Ground state of a quantum graph with one independent loop and five Dirichlet ends

The wires are AC of length 1; AB, AD, BJ, DE, DF, IJ, JL, FO, GO, GO of length 2; DG, FH, HI, HK, BO, IO of length 4. On each, the Hamiltonian is −d²/dx². At an end marked O, ψ = 0. At the vertices A to L, ψ is continuous and its outgoing slopes add up to zero. Bound the lowest level λ₁.

Bounds are rounded outwards (lower ones down, upper ones up), and the tabulated energies are rounded up. Gaps come from the printed bounds.

The total length is 45, and cutting AC, DE, HK or JL would isolate a part from O, so rearrangement onto an interval with one free end gives λ₁ ≥ π²/8100 ≥ 0.00121.

The torsion function w solves −w″ = 1. Its vertex values, named after the vertices, obey Σ(own − neighbour's)/ℓ = Σℓ/2, summed over a vertex's wires, of lengths ℓ:

4A − B − 2C − D = 5
−2A + 5B − 2J = 16
−2A + 2C = 1
−2A + 7D − 2E − 2F − G = 20
−D + E = 2
−2D + 5F − H = 16
−D + 5G = 16
−F + 3H − I − K = 24
−H + 4I − 2J = 20
−B − I + 3J − L = 6
−H + K = 8
−J + L = 2

So (A, B, C, D, E, F, G, H, I, J, K, L) = (15592, 14624, 15823, 13788, 14712, 11216, 4236, 21112, 16224, 17272, 24808, 18196)/462.

wire | ℓ | w, with x from the first end | maximum | ∫w | ∫w²
AB | 2 | 7796/231 − x/21 − x²/2 | 33.75 at A | 66.07 | 2183.3
AC | 1 | 7796/231 + x − x²/2 | 34.25 at C | 34.08 | 1161.6
AD | 2 | 7796/231 − 20x/21 − x²/2 | 33.75 at A | 64.26 | 2067.2
BJ | 2 | 7312/231 + 893x/231 − x²/2 | 37.39 at J | 69.71 | 2435.0
DE | 2 | 2298/77 + 2x − x²/2 | 31.84 at E | 62.35 | 1944.8
DF | 2 | 2298/77 − 412x/231 − x²/2 | 29.84 at D | 1808/33 | 1506.1
DG | 4 | 2298/77 − 244x/77 − x²/2 | 29.84 at D | 83.36 | 1881.1
FH | 4 | 5608/231 + 1699x/231 − x²/2 | 1508/33 at H | 145.28 | 5431.0
HI | 4 | 1508/33 − 149x/231 − x²/2 | 1508/33 at H | 166.96 | 7007.7
HK | 4 | 1508/33 + 4x − x²/2 | 1772/33 at K | 6736/33 | 10439.1
IJ | 2 | 2704/77 + 493x/231 − x²/2 | 37.39 at J | 73.17 | 2677.7
JL | 2 | 8636/231 + 2x − x²/2 | 39.39 at L | 77.44 | 2999.0
BO | 4 | 7312/231 − 1366x/231 − x²/2 | 31.65 at B | 68.64 | 1513.3
FO | 2 | 5608/231 − 2573x/231 − x²/2 | 24.28 at F | 24.94 | 409.4
GO | 2 | 706/77 − 276x/77 − x²/2 | 9.169 at G | 9.84 | 62.4
GO | 2 | 706/77 − 276x/77 − x²/2 | 9.169 at G | 9.84 | 62.4
IO | 4 | 2704/77 − 522x/77 − x²/2 | 35.12 at I | 75.57 | 1840.1

For a positive function, the least value of −w″/w is a lower bound (Barta), so λ₁ ≥ 1/max w ≥ 0.01862. As a trial state, w gives λ₁ ≤ ∫w/∫w² ≈ 1290.4/45621, at most 0.02829.

Grounding one more vertex (ψ = 0 there) gives a lowest level of at most λ₂. The new torsion function peaks at 1423/32 for A, 43.25 for B, 47.24 for C, 42.70 for D, 48.40 for E, 1392/37 for F, 52.41 for G, 25.68 for H, 32.51 for I, 39.34 for J, 32.44 for K and 45.50 for L. With H grounded it has A = 2584/105, B = 788/35, C = 5273/210, D = 2174/105, E = 2384/105, F = 6028/525, G = 3854/525, I = 1768/105, J = 2486/105, K = 8, L = 2696/105 and peaks at L, so Barta gives λ₂ ≥ 0.0389.

With more digits, the energy of w is 1290.41/45621.3 ≈ 0.0282853, and its variance is 45/45621.3 − 0.0282853² ≈ 0.00018632. Temple's bound is 0.0282853 − 0.00018632/(0.0389 − 0.0282853), so λ₁ ≥ 0.01073, no better than Barta's 0.01862. Each further step solves −v″ = w and replaces w by v. The table gives its energy and variance, and Temple's bound both with λ₂ ≥ 0.0389 and with λ₂ ≥ 0.0683, which an exact count of levels proves.

step | upper | variance | lower, with 0.0389 | with 0.0683 | smaller gap/upper | time so far
1 | 0.028286 | 0.00018632 | 0.01073 | 0.02362 | 16% | <1 ms
2 | 0.027313 | 6.1×10⁻⁶ | 0.02678 | 0.02716 | 0.56% | 3 ms
3 | 0.027197 | 8.8×10⁻⁷ | 0.027121 | 0.027175 | 0.081% | 5 ms
4 | 0.02717911 | 1.37×10⁻⁷ | 0.0271674 | 0.0271757 | 0.013% | 7 ms